Bazley's bounds for a two-electron quantum dot

Two electrons in ℝ² have H = ½(p₁² + p₂² + r₁² + r₂²) + V in oscillator units, with V = 3/r at distance r. In effective atomic units that is ω = 1/9. E is the second level with relative angular momentum 2 (a singlet) and an unexcited centre of mass.

Bounds are rounded outwards (lower ones down, upper ones up). Gaps and other percentages come from the printed numbers.

Write the state as f(r) times the free r² exp(−r²/4). On f, H = 4 + K + V, and means ⟨…⟩ have the weight r⁵ exp(−r²/2). Here Krᵏ = k rᵏ − k(k + 4) rᵏ⁻², so Kr² = −12 + 2r² and Kr⁴ = −32r² + 4r⁴. ⟨Krᵏ⟩ = 0 and ⟨r⟩ = μ = (15/8)√(π/2) ≈ 2.349964 give ⟨r⁻¹⟩ = (1/5)μ, ⟨r²⟩ = 6, ⟨r³⟩ = 7μ, ⟨r⁴⟩ = 48, ⟨r⁵⟩ = 63μ, ⟨r⁶⟩ = 480, ⟨r⁷⟩ = 693μ, ⟨r⁸⟩ = 5760 and ⟨r⁹⟩ = 9009μ.

K has eigenfunctions f₀ = 1, f₁ = 1 − (1/6)r² and f₂ = 1 − (1/3)r² + (1/48)r⁴, at 0, 2 and 4, and ⟨f₁²⟩ = ⟨1 − (1/3)r² + (1/36)r⁴⟩ = 1 − 2 + 4/3 = 1/3 and ⟨f₂²⟩ = ⟨1 − (2/3)r² + (11/72)r⁴ − (1/72)r⁶ + (1/2304)r⁸⟩ = 1 − 4 + 22/3 − 20/3 + 5/2 = 1/6. If P projects on the first n, Schwarz's inequality gives Bazley's V ≥ P(PV⁻¹P)⁻¹P. K plus this smaller operator is an n × n matrix with all other levels untouched, so its levels are lower bounds. V⁻¹ = r/3 needs
⟨f₀|r|f₀⟩ = ⟨r⟩ = μ
⟨f₀|r|f₁⟩ = ⟨r − (1/6)r³⟩ = μ − (7/6)μ = −(1/6)μ
⟨f₁|r|f₁⟩ = ⟨r − (1/3)r³ + (1/36)r⁵⟩ = μ − (7/3)μ + (7/4)μ = (5/12)μ
⟨f₀|r|f₂⟩ = ⟨r − (1/3)r³ + (1/48)r⁵⟩ = μ − (7/3)μ + (21/16)μ = −(1/48)μ
⟨f₁|r|f₂⟩ = ⟨r − (1/2)r³ + (11/144)r⁵ − (1/288)r⁷⟩ = μ − (7/2)μ + (77/16)μ − (77/32)μ = −(3/32)μ
⟨f₂|r|f₂⟩ = ⟨r − (2/3)r³ + (11/72)r⁵ − (1/72)r⁷ + (1/2304)r⁹⟩ = μ − (14/3)μ + (77/8)μ − (77/8)μ + (1001/256)μ = (187/768)μ.
Normalized, V⁻¹ ≈ [[0.7833, −0.2261, −0.03997], [−0.2261, 0.9792, −0.3116], [−0.03997, −0.3116, 1.144]], which is inverted before rounding.
For n = 2, inverting and adding K gives [[1.368, 0.316], [0.316, 3.094]], with second eigenvalue 2.231 + √(0.863² + 0.316²) ≈ 3.150 < 4, so E − 4 ≥ 3.150.
For n = 3, inverting and adding K gives [[1.391, 0.369, 0.149], [0.369, 3.216, 0.344], [0.149, 0.344, 4.973]], with second eigenvalue 3.212 < 6, so E − 4 ≥ 3.211.

From above, ⟨1/r − (1/6)r⟩ = (1/5)μ − (1/6)μ = (1/30)μ and ⟨1/r − (1/3)r + (1/36)r³⟩ = (1/5)μ − (1/3)μ + (7/36)μ = (11/180)μ give the Ritz matrix [[1.4100, 0.4070], [0.4070, 3.2925]], with second eigenvalue 2.35125 + √(0.94125² + 0.4070²) ≈ 3.377. Here are the bounds on E − 4, with gaps relative to V's shift of this level, about 1.23.
n | lower | upper | gap
2 | 3.150 | 3.377 | 18%
3 | 3.211 | 3.244 | 2.7%
4 | 3.223 | 3.237 | 1.1%
8 | 3.2315 | 3.2336 | 0.17%
16 | 3.23295 | 3.23329 | 0.028%
32 | 3.233201 | 3.233260 | 0.0048%
The last step divides the gap by 0.028/0.0048 ≈ 5.8 ≈ 2^2.5, and 92% of the rest is the lower bound's, measured from the middle of the final enclosure. Even functions miss the cusp f′(0)/f(0) = 3/5. Inner projections and Rayleigh–Ritz on 6 powers of r, odd ones included (20 ms), give 3.2332553974 ≤ E − 4 ≤ 3.2332554013. Altogether 7.2332553974 ≤ E ≤ 7.2332554013.